The Hartree–Fock weight in silanol, from energy moments

Silanol, H₄OSi, has the SMILES O[SiH3], whose order numbers its heavy atoms. The conformer taken has these (x, y, z) in Å and their images under x → −x: O1 (0, −0.06, −1.27), Si2 (0, −0.16, 0.38), H on O1 (0, 0.81, −1.67), H on Si2 (−1.21, −0.90, 0.81), H on Si2 (0, 1.21, 0.95). Ĥ is the Coulomb Hamiltonian of 8 electrons (18 more are frozen) in 7 orbitals: 2a″² 9a′² 10a′² 3a″² of Hartree–Fock (RHF) in cc-pVDZ, and the span of their 3 most occupied MP2 natural virtuals. Its rounded integrals define a finite-basis problem, not the continuum one. Energies are in mEh, with totals counted from E(RHF) = −366.151 Eh. The Fock levels are 2a″ −549 (62% on O1), 9a′ −548 (62% on O1), 10a′ −471 (59% on H), 3a″ −450 (52% on H), 11a′ 508 (52% on Si2), 4a″ 791 and 12a′ 807. Percentages are uncertified weights of orbitals on atoms (all H together) and, below, of vectors in excitations i → a of the RHF determinant (only the largest are listed).

ψ is the lowest of 254 ¹A′ states (in Cs), with energy E₀. Bound w = |⟨Φ|ψ⟩|², for the RHF determinant Φ, from its Lanczos coefficients a_k (diagonal) and b_k, which encode its energy moments, and a sharp floor under the second level. Bounds are rounded outwards. Widths are taken from the printed bounds; other table entries, intermediate steps and diagnostics use unrounded values.

As exceptions, (V/D)², the share of the variance and the share of the slack come from the printed numbers.

The second ¹A′ level (94% 10a′ → 11a′), rounded down, is β = 671. A verified Cholesky factorization of Ĥ − β plus a rank-one term proves that only ψ lies below it (this step needs the whole matrix, and is not timed below). So w is Φ's whole weight below 671. These are the heaviest excitations in ψ, each with the norm V and mean energy D of its part of ĤΦ, and the first-order weight (V/D)² (all uncertified):
excitation | coupling V | energy D | (V/D)² | weight in ψ
2a″ 9a′ → 4a″ 12a′ | 142 | 2156 | 0.0043 | 0.0034
3a″² → 11a′² | 63 | 1417 | 0.0020 | 0.0023
9a′ 3a″ → 4a″ 12a′ | 112 | 2127 | 0.0028 | 0.0023
9a′² → 12a′² | 106 | 2015 | 0.0028 | 0.0021
2a″² → 4a″² | 96 | 1960 | 0.0024 | 0.0019

Their V² make up 63% of the variance, b₁² = 300.67². With a₁ = 0, Cantelli's inequality gives w ≥ 671²/(671² + 300.67²) ≈ 0.832. Next, a₂ = 2169.14, so the Ritz values are 1084.57 ∓ √(1084.57² + 300.67²) = −40.91 and 2210.05. As E₀ is below the first, averaging (Ĥ − 2210.05)² in Φ gives w ≤ (300.67² + 2210.05²)/2250.96² ≈ 0.982 (Gauss). For the other side, the pivots of the Lanczos matrix minus β start from d₁ = −671, with d₂ = 2169.14 − 671 + 300.67²/671 = 1632.9. Closing the chain with a* = β + b₂²/d₂ = 671 + 493.55²/1632.9 = 820.2 makes β an eigenvalue, with the levels −46.7, 671 and 2365 (Gauss–Radau) and the lowest eigenvector (1, −0.1554, 0.0885). No spectrum with these moments has less weight below β (Chebyshev–Markov–Stieltjes), so w ≥ 1/(1 + 0.1554² + 0.0885²) ≈ 0.969.

Repeating this for 6 steps (0.4 ms to find a_k and b_k), the lowest levels also enclose E₀ (Lehmann, Ritz). The last column uses the uncertified w = 0.97896:
k | a_k | b_k | d_k | a* | E₀ ≥ | E₀ ≤ | w ≥ | w ≤ | width/(1 − w)
1 | 0 | 301 | −671 | 536 | −134.8 | 0 | 0.832 | 1 | 8.0
2 | 2169 | 494 | 1633 | 820 | −46.8 | −40.9 | 0.969 | 0.982 | 0.62
3 | 2869 | 1181 | 2049 | 1352 | −43.36 | −42.48 | 0.9773 | 0.9799 | 0.12
4 | 2606 | 754 | 1254 | 1124 | −42.96 | −42.84 | 0.97867 | 0.97910 | 0.020
5 | 3858 | 1618 | 2733 | 1629 | −42.894 | −42.873 | 0.978925 | 0.979018 | 0.0044
6 | 2766 | 1246 | 1137 | 2037 | −42.8876 | −42.8824 | 0.978953 | 0.978982 | 0.0014

At k = 3, 64% of the slack is in the lower bound, whose spectrum puts 0.0045 at 671. The true second level has 8.6×10⁻⁵, and the heaviest excited levels have 0.0022 at 1262 (67% 3a″² → 11a′²), 0.0020 at 1494 (35% 9a′ 10a′ → 11a′²) and 0.011 at 2252 (33% 2a″ 9a′ → 4a″ 12a′), uncertified. Lowering β to 314 or 100 would leave w ≥ 0.9721 or 0.942. Knowing E₀ = −42.89 would give Eckart's w ≥ 671/713.89 ≈ 0.939, and Gordon's w ≤ 1/(1 + (42.89/300.67)²) ≈ 0.981, and then [0.9774, 0.9792] at k = 2, [0.97869, 0.97899] at k = 3 and [0.978939, 0.978974] at k = 4.

Varying O1–Si2 (moving its two sides rigidly), with new orbitals each time:
O1–Si2 | b₁ | a₂ | b₂ | β | w ≥ (Cantelli) | w at k = 2 | w later | heaviest excitation
1.40 Å | 241 | 1948 | 465 | 670 | 0.885 | [0.9756, 0.9854] | [0.9816, 0.9837] at k = 3 | 0.30% 3a″² → 11a′²
1.65 Å | 301 | 2169 | 494 | 671 | 0.832 | [0.969, 0.982] | [0.9773, 0.9799] at k = 3 | 0.34% 2a″ 9a′ → 4a″ 12a′
1.90 Å | 310 | 2034 | 490 | 646 | 0.812 | [0.962, 0.979] | [0.9734, 0.9760] at k = 3 | 0.41% 10a′ 3a″ → 12a′ 4a″
2.20 Å | 308 | 1816 | 543 | 518 | 0.738 | [0.941, 0.974] | [0.9659, 0.9672] at k = 4 | 0.61% 10a′² → 11a′ 12a′
2.60 Å | 304 | 1632 | 673 | 313 | 0.514 | [0.858, 0.969] | [0.9387, 0.9406] at k = 6 | 3.7% 10a′² → 11a′²

So w falls at each step from 1.40 Å to 2.60 Å.